Casimir bounds for Ni₉Cu₂ as a sawtooth chain of 5 triangles

Sites 1, 2, 4…8, 10, 11 are Ni²⁺ (s = 1); sites 3, 9 are Cu²⁺ (s = 1/2). H = Σ J Sᵢ·Sⱼ over 15 bonds (model values, cm⁻¹):
J = 20 on 1–3, 2–3, 3–4, 3–5, 7–9, 8–9, 9–10, 9–11
J = −8 on 5–7
J = −4 on 1–2, 4–5, 5–6, 6–7, 7–8, 10–11
Bound E₀, the lowest of its 78,732 energies, by splitting H into solvable pieces.

Bounds are rounded outwards (lower ones down, upper ones up). Gaps, the slack and its shares come from the printed numbers.

If H is a sum of pieces, E₀ is at least the sum of their lowest eigenvalues. S(A) sums the spins on the sites A, so S(A)² = Σ s(s+1) + 2Σ Sᵢ·Sⱼ. Two such spins of sizes a and b, coupled to c (written a ⊗ b → c), have S(A)·S(B) = [c(c+1) − a(a+1) − b(b+1)]/2. Images are under the 8 symmetries generated by (10 11), (1 2) and (1 10)(2 11)(3 9)(4 8)(5 7).

Minimizing each bond, E₀ ≥ −6×4×1×1 − 8×20×(1/2)×(1 + 1) − 8×1×1 = −192. That would need S₃·S(1,2,4,5) = −4×1 = −4, below its minimum −2.5.

A star is a site with some of its neighbours. A linear program shares the couplings among stars:
  20 S₃·S(1,2,4,5) ≥ −20×(1/2)×(4 + 1) = −50; likewise S₉·S(7,8,10,11)
  −4 S₁·S₂ ≥ −4×1×1 = −4; likewise S₁₀·S₁₁
  −4 S₄·S₅ ≥ −4×1×1 = −4; likewise S₇·S₈
  −4 S₅·S₆ ≥ −4×1×1 = −4; likewise S₆·S₇
  −8 S₅·S₇ ≥ −8×1×1 = −8
So E₀ ≥ −2×50 − 2×4 − 2×4 − 2×4 − 8 = −132. Triangles such as S(1,2,3)² gain nothing.

Any state's mean energy bounds E₀ from above. A collinear state with 3, 9 down satisfies every bond and gives −8×10 − 8 − 6×4 = −112. In a coupled state Sᵢ acts as gᵢS(A) (projection theorem), with g = 1 at first. Joining A to B adds the energy K times the product S(A)·S(B), where K = Σ J gᵢgⱼ over the bonds between them:
  Align S(1,2,4,5) to 4: g = 1/4, inner bonds −2×4×1 = −8.
  Align S(7,8,10,11) to 4: g = 1/4, inner bonds −2×4×1 = −8.
  S(7,8,10,11) with S₉, 4 ⊗ 1/2 → 7/2: product (15.75 − 20 − 0.75)/2 = −2.5, K = 4×20×(1/4) = 20, energy −50; g scales by (20 − 2.5)/15.75 = 10/9 and −1/9.
  S(1,2,4,5) with S₃, 4 ⊗ 1/2 → 7/2: product (15.75 − 20 − 0.75)/2 = −2.5, K = 4×20×(1/4) = 20, energy −50; g scales by (20 − 2.5)/15.75 = 10/9 and −1/9.
  S(1…5) with S(7…11), 7/2 ⊗ 7/2 → 7: product (56 − 15.75 − 15.75)/2 = 12.25, K = −8×(5/18)×(5/18) = −50/81, energy −1225/162; g scales by 1/2 and 1/2.
  S(1…5,7…11) with S₆, 7 ⊗ 1 → 8: product (72 − 56 − 2)/2 = 7, K = −2×4×(5/36) = −10/9, energy −70/9.
So E₀ ≤ −2×8 − 2×50 − 1225/162 − 70/9 < −131.33, with S = 8.

method | certified E₀ | relative gap to −131.449
15 bonds | ≥ −192.00 | 46%
+ 51 stars | ≥ −132.00 | 0.42%
+ 5 triangles | ≥ −132.00 | 0.42%
+ mixtures of S(A)², S(B)², S(A)·S(B) on pairs, ≤ 6 connected sites, stars or bicliques (0.1 s) | ≥ −132.00 | 0.42%
SDP, ⟨O†O⟩ ≥ 0 for O linear in the spins (21 moments, <0.1 s) | ≥ −259.96 | 97.8%
SDP, O quadratic (404 moments, 0.4 s) | ≥ −131.472 | 0.017%
collinear | ≤ −112.00 | 15%
coupled | ≤ −131.33 | 0.091%
matrix-product state (6 multiplets kept, S = 8, 0.6 s) | ≤ −131.449 | 0

Uncertified ⟨Sᵢ·Sⱼ⟩, averaged over images, in the matrix-product state (coupled state in brackets): 1.000 (1.000) on 1–2, −0.632 (−0.625) on 1–3, −0.631 (−0.625) on 3–4, −0.603 (−0.625) on 3–5, 1.000 (1.000) on 4–5, 0.980 (0.972) on 5–6, 0.963 (0.945) on 5–7. The last split's slack, −131.449 + 132 = 0.551, divides among its pieces by how far their means in that state (from unrounded correlations) exceed their minima:
piece | mean | minimum | share with images
−8 S₅·S₇ | −7.702 | −8 | 54%
−4 S₅·S₆ | −3.920 | −4 | 29%
20 S₃·S(1,2,4,5) | −49.956 | −50 | 16%
−4 S₄·S₅ | −3.9982 | −4 | 1%
−4 S₁·S₂ | −4 | −4 | 0%